Quantum Max Cut on a graph with 14 vertices and 21 edges

On 14 qubits, hᵢⱼ = (1 − SWAPᵢⱼ)/2 projects on a singlet. Bound the top eigenvalue λ of Σ hᵢⱼ over the 21 edges 1–2, 1–9, 2–3, 2–6, 2–13, 3–4, 4–5, 4–14, 5–6, 6–7, 6–13, 7–8, 8–9, 8–10, 8–11, 9–10, 9–11, 10–11, 11–12, 12–13, 13–14.

Bounds are rounded outwards (lower ones down, upper ones up). Percentages come from the printed bounds, and the share of λ that the matching achieves is rounded down.

Any state's score bounds λ from below. A maximum cut, {1,3,5,7,10,11,13,14} | {2,4,6,8,9,12}, misses 2–6, 8–9, 10–11, 13–14, and scores 17/2 as a product state. Singlets on the matching 1–9, 2–3, 4–5, 6–7, 8–10, 11–12, 13–14 leave 1/4 on the other edges, and score 7 + 14/4 = 10.5.

From above, a star of d edges has Σh ≤ (d+1)/2, so the positive parts of 2⟨h⟩ − 1 form a fractional matching. Its dual, yᵢ + yⱼ ≥ 1 with y = 1 on {2,4,6,8,9,11,13} (0 elsewhere), gives λ ≤ (21 + 7)/2 = 14.

Squares of Hermitian operators are nonnegative, and expand by h² = h and {hᵢⱼ, hᵢₖ} = (hᵢⱼ + hᵢₖ − hⱼₖ)/2. Images are under the 6 symmetries generated by (5 14)(6 13)(7 12)(8 11) and (1 7)(2 6)(3 5)(8 9).
  (3 − 2(h₁,₂ + h₁,₉))² = 9 − 6(h₁,₂ + h₁,₉) − 2h₂,₉, weight 12, 3 images
  (8 − 3h₁,₂ − 5h₂,₃ − 2(h₂,₆ + h₂,₁₃))² = 64 − 25.5h₁,₂ − 37.5h₂,₃ − 18(h₂,₆ + h₂,₁₃) − 7.5h₁,₃ − 3(h₁,₆ + h₁,₁₃) − 5(h₃,₆ + h₃,₁₃) − 2h₆,₁₃, weight 6, 3 images
  (2 − (h₃,₄ + h₄,₅ + h₄,₁₄))² = 4 − 2(h₃,₄ + h₄,₅ + h₄,₁₄) − 0.5(h₃,₅ + h₃,₁₄ + h₅,₁₄), weight 113
  (9 − 5(h₁,₉ + h₉,₁₀) − 3(h₈,₉ + h₉,₁₁))² = 81 − 37.5(h₁,₉ + h₉,₁₀) − 25.5(h₈,₉ + h₉,₁₁) − 7.5(h₁,₈ + h₁,₁₁ + h₈,₁₀ + h₁₀,₁₁) − 12.5h₁,₁₀ − 4.5h₈,₁₁, weight 4, 3 images
  (2 − (h₈,₁₀ + h₉,₁₀ + h₁₀,₁₁))² = 4 − 2(h₈,₁₀ + h₉,₁₀ + h₁₀,₁₁) − 0.5(h₈,₉ + h₈,₁₁ + h₉,₁₁), weight 8
The weighted sum is ≥ 0, with constant 3×12×9 + 3×6×64 + 113×4 + 3×4×81 + 8×4 = 2932. Dropping non-edges, each coefficient of −h should reach 226:
  1–2, 6–7, 12–13: 12×6 + 6×25.5 = 225, short by 1 each
  1–9, 7–8, 11–12: 12×6 + 4×37.5 = 222, short by 4 each
  2–3, 5–6, 13–14: 6×37.5 = 225, short by 1 each
  2–6, 2–13, 6–13: 2×6×18 + 6×2 = 228
  3–4, 4–5, 4–14: 113×2 = 226
  8–9, 8–11, 9–11: 2×4×25.5 + 4×4.5 + 8×0.5 = 226
  8–10, 9–10, 10–11: 2×4×7.5 + 4×37.5 + 8×2 = 226
Since h ≤ 1, λ ≤ (2932 + 18)/226 < 13.0531.

Diagonalization certifies 11.5177 ≤ λ ≤ 11.5178. Measured from the lower end, the stars are 22% off and these squares 13%. At level k of a hierarchy, a semidefinite program finds the best sum of squares of degree-k polynomials in Paulis or swaps:
  Pauli level 1 (25 moments): λ ≤ 15.7200, 36% off
  swap level 1 (587 moments, 0.2 s): λ ≤ 12.0820, 4.9% off
  Pauli level 2 (587 moments, 0.5 s): λ ≤ 11.7715, 2.2% off
  swap level 1 plus products of two edges (2308 moments, 7 s): λ ≤ 11.5671, 0.43% off

Uncertified ⟨h⟩ at swap level 1 (in brackets, the top eigenstate), for one edge of each symmetry class: 0.65 (0.64) on 1–2, 0.76 (0.74) on 1–9, 0.70 (0.75) on 2–3, 0.42 (0.34) on 2–6, 0.62 (0.53) on 3–4, 0.36 (0.34) on 8–9, 0.52 (0.50) on 8–10. The relaxation puts 7.522 on the 21 pairs within {1,7…12}, where a total spin ≥ 1/2 allows (7 − 1)(7 + 3)/8 = 7.5. That constraint alone gains almost nothing.

Total spin 7 scores 0. For each lower total spin S, the top eigenvalue, and its bound from swap level 1 with ⟨hS²⟩ = S(S+1)⟨h⟩ imposed:
  S = 6, irrep [13,1], dimension 14 − 1 = 13: x/2 ≈ 2.853, where x⁴ − 14x³ + 66x² − 119x + 71 = 0; bound 3.039
  S = 5, irrep [12,2], dimension 91 − 14 = 77: 5.455; bound 5.861
  S = 4, irrep [11,3], dimension 364 − 91 = 273: 7.566; bound 8.168
  S = 3, irrep [10,4], dimension 1001 − 364 = 637: 9.452; bound 9.975
  S = 2, irrep [9,5], dimension 2002 − 1001 = 1001: 10.674; bound 11.255
  S = 1, irrep [8,6], dimension 3003 − 2002 = 1001: 11.417; bound 11.978
  S = 0, irrep [7,7], dimension 3432 − 3003 = 429: 11.518; bound 12.039
Only S = 0 and 1 have bounds reaching λ.

By the printed squares alone, the matching achieves 10.5/13.0531 ≥ 80.4% of λ.